A stack of four layers of electrons and holes

Fermions with the Coulomb interaction fill parallel planes, each with density 1/(πr_s²) and a neutralizing background in that plane, with no tunnelling. In Hartree units, we bound the ground-state energy per particle, ε, for d = 1, 2 and 4.

Layer | Height z | Charge | r_s | Flavours | Principal masses
1 | 0 | −1 | 1.5 | 4 | 1, 4
2 | d | −1 | 3 | 1 | 2
3 | 2d | 1 | 3 | 1 | 2
4 | 4d | −1 | 1.5 | 1 | 2, 4

Bounds on ε are rounded outwards (lower ones down, upper ones up). Gaps and the trial's gain come from the printed numbers.

A layer with ν flavours has kinetic energy at least t = 1/(ν m r_s²), and its Fermi sea has the exchange energy −8/(3π√ν r_s), with m the masses' geometric mean and exchange reduced by the ellipse. From above, each layer is independently a sea, a polarized sea or a crystal (a polarized determinant of Gaussians on a triangular lattice). Let x be its share of the particles.

Layer | Share x | t | Exchange | Best state | Kinetic | Potential
1 | 4/10 | 0.05556 | −0.275 | polarized | 0.2222 | −0.5493
2 | 1/10 | 0.05556 | −0.283 | crystal | 0.0704 | −0.3061
3 | 1/10 | 0.05556 | −0.283 | crystal | 0.0704 | −0.3061
4 | 4/10 | 0.15713 | −0.562 | sea | 0.1571 | −0.5617
So Σxt = 0.09619 and ε ≤ −0.339.

From below (Onsager, Lieb–Narnhofer), smear each charge of layer i, and its background, over a ball of radius Rᵢ, and let zᵢⱼ be the layers' distances. By Newton's theorem that can only lower repulsion, and leaves attraction alone if Rᵢ + Rⱼ ≤ zᵢⱼ. The smeared energy is positive, once the self-energies 3x/(5R) are added. A sheet's potential is −2πn|z|, so unsmearing the backgrounds costs xᵢ⟨|zᵢⱼ + h − h′| − zᵢⱼ⟩/r_s,j² for each ordered pair of layers, h and h′ being heights in their balls. Within a layer that's 18xR/(35r_s²). For hollow shells 3/5 and 18/35 become 1/2 and 2/3.

d = 1 | 1 | 2 | 3 | 4
R | 1.51 | 0.51 | 0.49 | 1.51
R/r_s | 1.0 | 0.17 | 0.16 | 1.0
self-energy | 0.15894 | 0.11765 | 0.12245 | 0.15894
own background | 0.13806 | 0.00291 | 0.00280 | 0.13806
Opposite charges about touch for 1–3 (1.51 + 0.49 ≤ 2), 2–3 (0.51 + 0.49 ≤ 1) and 3–4 (0.49 + 1.51 ≤ 2). The overlap 1–2 (1.51 + 0.51 > 1) costs 0.00364. So ε ≥ 0.09619 − 0.55798 − 0.28183 − 0.00364, which certifies −0.748.

d = 2 | 1 | 2 | 3 | 4
R | 1.61 | 1 | 1 | 1.62
R/r_s | 1.1 | 0.33 | 0.33 | 1.1
self-energy | 0.14907 | 0.06000 | 0.06000 | 0.14815
own background | 0.14720 | 0.00571 | 0.00571 | 0.14811
Opposite charges about touch for 2–3 (1 + 1 ≤ 2). The overlap 1–2 (1.61 + 1 > 2) costs 0.00009. So ε ≥ 0.09619 − 0.41722 − 0.30673 − 0.00009, which certifies −0.628.

d = 4 | 1 | 2 | 3 | 4
R | 1.62 | 2 | 2 | 1.62
R/r_s | 1.1 | 0.67 | 0.67 | 1.1
self-energy | 0.14815 | 0.03000 | 0.03000 | 0.14815
own background | 0.14811 | 0.01143 | 0.01143 | 0.14811
Opposite charges about touch for 2–3 (2 + 2 ≤ 4). No two layers' balls overlap. So ε ≥ 0.09619 − 0.35630 − 0.31908, which certifies −0.580.

ε ≥ | d = 1 | d = 2 | d = 4
equal shells | −1.030 (R = 0.5) | −0.656 (R = 1) | −0.614 (R = 1.41)
unequal shells | −0.733 | −0.635 | −0.600
unequal balls | −0.748 | −0.628 | −0.580
best gap/0.435, the trial's gain over Σxt | 91% | 66% | 55%